At which order in the interaction does each density-matrix bound fail? Nitryl chloride (NO₂Cl) with N–Cl at 3.8 Å, (8e, 8o)

The model geometry is planar C2v, with these bond lengths in Å: N–Cl 1.88; each N–O 1.18. Angle: O1–N–O2 133°. From there N–Cl is set to 3.8 Å, the pieces moving rigidly. H is the Coulomb Hamiltonian of 8 electrons in the 8 active orbitals of a ¹A₁ CASSCF/def2-SVP solution, with 16 inner orbitals (8 a₁, 3 b₁, 5 b₂) kept full. The orbitals listed are the canonical Hartree–Fock orbitals of this H. This finite model is defined by its integrals in double precision, and its lower bounds say nothing about the continuum.

Orbitals (C2v labels; main atomic weights):
1 (a₁): σ(N–O); O 2p 56%, N 2s 31%
2 (b₂): σ(N–O); O 2p 59%, N 2p 39%
3 (a₂): nonbonding π; O 2p 99%
4 (a₁): σ(N–Cl); Cl 3p 58%, O 2p 18%
5 (a₁): σ*(N–Cl); Cl 3p 42%, O 2p 25%, N 2p 23%
6 (b₁): π*(N–O); O 2p 48%, N 2p 46%
7 (a₁): σ*(N–O); O 2p 36%, N 2s 31%
8 (b₂): σ*(N–O); N 2p 43%, O 2p 32%

The determinant Φ with occupations |22220000⟩ lies at −662.9866 hartree. E is H's lowest singlet eigenvalue, in millihartree (mEh) from there, and −E will be called the correlation energy. Now let F be Φ's Fock operator and H(λ) = F + λ(H − F), with integrals again in double precision. E(λ) is its lowest singlet eigenvalue minus ⟨Φ|H(λ)|Φ⟩. How do the lower bounds on E(λ)/λ² depend on λ?

Energy bounds are rounded outwards (lower ones down, upper ones up). The gaps and percentages that follow come from the printed numbers.

⟨H⟩ is linear in the one- and two-electron density matrices (the moments), so its minimum under conditions that every state obeys is a lower bound, here certified in interval arithmetic. The minimizing moments are called the optimum. With annihilators a, occupations n = a†a and their total N, ⟨B†B⟩ ≥ 0 for any linear combination B of monomials aa (D), a†a† (Q) or a†a (G). For aaa (T1) or a†aa (T2), the three-electron terms cancel in ⟨B†B + BB†⟩ ≥ 0. The moments are spin-invariant, and obey the sum rules ⟨X(N − 8)⟩ = ⟨XS_z⟩ = 0 for X = 1 or a†a.

The orbital energies are −1286, −1055, −567, −343, −183, 136, 665, 960 mEh. As λ → 0, E/λ² tends to the MP2 energy. In it, moving electrons i,j → a,b gives −c(x² + y² − xy)/Δ, with the repulsion integrals x = (i,a|j,b) and y = (i,b|j,a), the rise Δ in orbital energies, and c = 1, 2 or 4 orderings of the indices. The largest terms are:
4,4 → 5,5: (4,5|4,5) = 196, so −196²/320 = −120.1
3,3 → 6,6: (3,6|3,6) = 180, so −180²/1406 = −23.0
2,3 → 6,7: (2,6|3,7) = −9 and (2,7|3,6) = −107, so −4×(9² + 107² − 9×107)/2423 = −17.4
1,2 → 7,8: (1,7|2,8) = −117 and (1,8|2,7) = −62, so −4×(117² + 62² − 117×62)/3966 = −10.4
2,2 → 8,8: (2,8|2,8) = 153, so −153²/4030 = −5.8
1,1 → 7,7: (1,7|1,7) = 146, so −146²/3902 = −5.5
1,3 → 6,8: (1,6|3,8) = 5 and (1,8|3,6) = 57, so −4×(5² + 57² − 5×57)/2949 = −4.1
From unrounded integrals, all terms add up to −202.42 (uncertified).

Bounds on E/λ², from above by the numerically exact full-CI state Ψ, with each gap as a share of that correlation energy. Pauli caps each spin orbital at one electron, and – was not solved.
λ | weight of Φ | upper | D+Pauli | DQ | DG | DQG | DQG+T1 | DQG+T1+T2
1/32 | 0.99958 | −205.94 | −49606 (23988%) | −568 (176%) | −218.95 (6.3%) | −215.26 (4.5%) | −208.32 (1.2%) | –
1/16 | 0.99824 | −209.58 | −25433 (12035%) | −572 (173%) | −222.68 (6.3%) | −218.90 (4.4%) | −211.95 (1.1%) | –
1/8 | 0.9922 | −217.1696 | −13357 (6050%) | −579 (167%) | −230.57 (6.2%) | −226.60 (4.3%) | −219.58 (1.1%) | −217.1730 (0.0016%)
1/4 | 0.9631 | −233.1507 | −7399 (3073%) | −597 (156%) | −247.48 (6.1%) | −243.12 (4.3%) | −235.85 (1.2%) | −233.1691 (0.0079%)
1/2 | 0.8233 | −262.3548 | −4851 (1749%) | −637 (143%) | −278.53 (6.2%) | −273.63 (4.3%) | −265.91 (1.4%) | −262.4678 (0.043%)
1 | 0.501 | −278.421 | −3216 (1055%) | −779 (180%) | −298.7 (7.3%) | −293.02 (5.2%) | −283.72 (1.9%) | −279.103 (0.24%)
2 | 0.187 | −268.85 | −2228 (729%) | −1430 (432%) | −299.3 (11%) | −293.2 (9.1%) | −282.30 (5.0%) | −272.49 (1.4%)
−1/2 | 0.9444 | −161.0385 | −8496 (5176%) | −549 (241%) | −176.11 (9.4%) | −172.48 (7.1%) | −164.84 (2.4%) | −161.1104 (0.045%)
−1 | 0.841 | −138.322 | −5435 (3829%) | −1338 (867%) | −155.57 (12%) | −152.70 (10%) | −143.79 (4.0%) | −138.702 (0.27%)
seconds at λ = 1 | – | – | 0.08 | 0.08 | 0.1 | 0.2 | 0.4 | 2.2

If a gap in E goes as λᵖ, then doubling λ multiplies the gap in E/λ² by 2ᵖ⁻².
conditions | λ | p
D+Pauli | 1/32 to 1/16 | 2 + log₂(25223.42/49400.06) = 1.0
DQ | 1/32 to 1/16 | 2 + log₂(362.42/362.06) = 2.0
DG | 1/32 to 1/16 | 2 + log₂(13.10/13.01) = 2.0
DQG | 1/32 to 1/16 | 2 + log₂(9.32/9.32) = 2.0
DQG+T1 | 1/32 to 1/16 | 2 + log₂(2.37/2.38) = 2.0
DQG+T1+T2 | 1/8 to 1/4 | 2 + log₂(0.0184/0.0034) = 4.4
To judge by these couplings: D+Pauli fails already at first order; DQ, DG, DQG and DQG+T1 get the second-order (MP2) term wrong; DQG+T1+T2 has an error that falls much faster than λ².

An eigenvalue is the least value of a condition's mean square over B with coefficients of norm 1. These are uncertified, like the moments below (– if above −10⁻⁵).
λ | 1/8 | 1/4 | 1/2 | 1 | 2 | −1/2 | −1
G at the DQ optimum | −0.014 | −0.055 | −0.21 | −1.1 | −3.0 | −0.20 | −3.0
T1 at the DQG optimum | −0.00007 | −0.00028 | −0.0013 | −0.014 | −0.088 | −0.0014 | −0.0046
T2 at the DQG optimum | −0.00010 | −0.00041 | −0.0018 | −0.023 | −0.11 | −0.0022 | −0.0071

At λ = 1/4, the DQ optimum violates G, for example on orbitals 4 [σ(N–Cl)] and 5 [σ*(N–Cl)]. Take B₁ = a†₅↓a₄↓ and B₂ = a†₄↑a₅↑.
rounded mean of | Ψ | DQ
B₁†B₁ = n₄↓(1−n₅↓) = n₄↓ − n₄↓n₅↓ | 0.966 | 0.963
B₂†B₂ = (1−n₄↑)n₅↑ = n₅↑ − n₄↑n₅↑ | 0.034 | 0.027
B₁†B₂ = a†₄↓a₅↓a†₄↑a₅↑ = a†₄↑a†₄↓a₅↓a₅↑ | −0.181 | −0.185
In the last column the cross term's size exceeds the Cauchy–Schwarz limit √(0.963×0.027) = 0.161. For B = B₁ + 4B₂, ⟨B†B⟩ = 0.963 + 16×0.027 − 8×0.185 = −0.085, against 0.062 in Ψ.

At λ = 1/4, the DQG optimum violates T1, for example on orbitals 2 [σ(N–O)], 3 [nonbonding π], 4 [σ(N–Cl)], 5 [σ*(N–Cl)] and 6 [π*(N–O)]. Take B₁ = a₆↑a₄↑a₂↑ and B₂ = a₅↑a₄↑a₃↑ (braces are anticommutators).
rounded mean of | Ψ | DQG
{B₁†, B₁} = n₂↑n₄↑n₆↑ + (1−n₂↑)(1−n₄↑)(1−n₆↑) = 1 − n₂↑ − n₄↑ − n₆↑ + n₂↑n₄↑ + n₂↑n₆↑ + n₄↑n₆↑ | 0.00139 | 0.00150
{B₂†, B₂} = n₃↑n₄↑n₅↑ + (1−n₃↑)(1−n₄↑)(1−n₅↑) | 0.00008 | −0.00003
{B₁†, B₂} = [n₄↑ + (1−n₄↑)]a†₂↑a†₆↑a₅↑a₃↑ = a†₂↑a†₆↑a₅↑a₃↑ | 0.00027 | 0.00035
The last column's −0.00003 for B₂ is already impossible, and the cross term makes it worse. For B = B₁ − 3B₂, ⟨B†B + BB†⟩ = 0.00150 − 9×0.00003 − 6×0.00035 = −0.00087, against 0.00049 in Ψ.

At λ = 1/4, the DQG optimum violates T2, for example on orbitals 1 [σ(N–O)], 4 [σ(N–Cl)] and 7 [σ*(N–O)]. For B = a†₄↓a₇↑a₁↑, {B†, B} = n₁↑(1−n₄↓)n₇↑ + (1−n₁↑)n₄↓(1−n₇↑) = n₄↓ − n₁↑n₄↓ + n₁↑n₇↑ − n₄↓n₇↑ has the mean 0.00010 in Ψ, but −0.00011 in that optimum.

At λ = 2, the DQ optimum violates G, for example on orbitals 1 [σ(N–O)] and 6 [π*(N–O)]. Take B₁ = a†₆↓a₁↓ and B₂ = a†₁↑a₆↑.
rounded mean of | Ψ | DQ
B₁†B₁ = n₁↓(1−n₆↓) = n₁↓ − n₁↓n₆↓ | 0.630 | −0.292
B₂†B₂ = (1−n₁↑)n₆↑ = n₆↑ − n₁↑n₆↑ | 0.020 | −0.292
B₁†B₂ = a†₁↓a₆↓a†₁↑a₆↑ = a†₁↑a†₁↓a₆↓a₆↑ | −0.013 | −0.945
The last column's −0.292 for B₁ is already impossible, and the cross term makes it worse. For B = B₁ + B₂, ⟨B†B⟩ = −0.292 − 0.292 − 2×0.945 = −2.474, against 0.624 in Ψ.

At λ = −1, the DG optimum violates Q, for example on orbitals 3 [nonbonding π], 4 [σ(N–Cl)] and 5 [σ*(N–Cl)]. Take B₁ = a†₅↑a†₅↓, B₂ = a†₄↑a†₅↓ and B₃ = a†₃↑a†₃↓.
rounded mean of | Ψ | DG
B₁†B₁ = (1−n₅↑)(1−n₅↓) = 1 − n₅↑ − n₅↓ + n₅↑n₅↓ | 0.864 | 0.868
B₂†B₂ = (1−n₄↑)(1−n₅↓) = 1 − n₄↑ − n₅↓ + n₄↑n₅↓ | 0.022 | 0.019
B₃†B₃ = (1−n₃↑)(1−n₃↓) = 1 − n₃↑ − n₃↓ + n₃↑n₃↓ | 0.011 | 0.011
B₁†B₂ = −(1 − n₅↓)a†₄↑a₅↑ | −0.126 | −0.111
B₁†B₃ = a₅↓a₅↑a†₃↑a†₃↓ = a†₃↑a†₃↓a₅↓a₅↑ | 0.006 | 0.029
B₂†B₃ = a₅↓a₄↑a†₃↑a†₃↓ = a†₃↑a†₃↓a₅↓a₄↑ | −0.001 | 0.012
For B = B₁ + 5B₂ − 4B₃, the last column gives ⟨B†B⟩ = 0.868 + 25×0.019 + 16×0.011 − 10×0.111 − 8×0.029 − 40×0.012 = −0.303, against 0.322 in Ψ.

The DQ gap is 25 times the DG gap with repulsion (λ = 1), and 70 times it with attraction (λ = −1).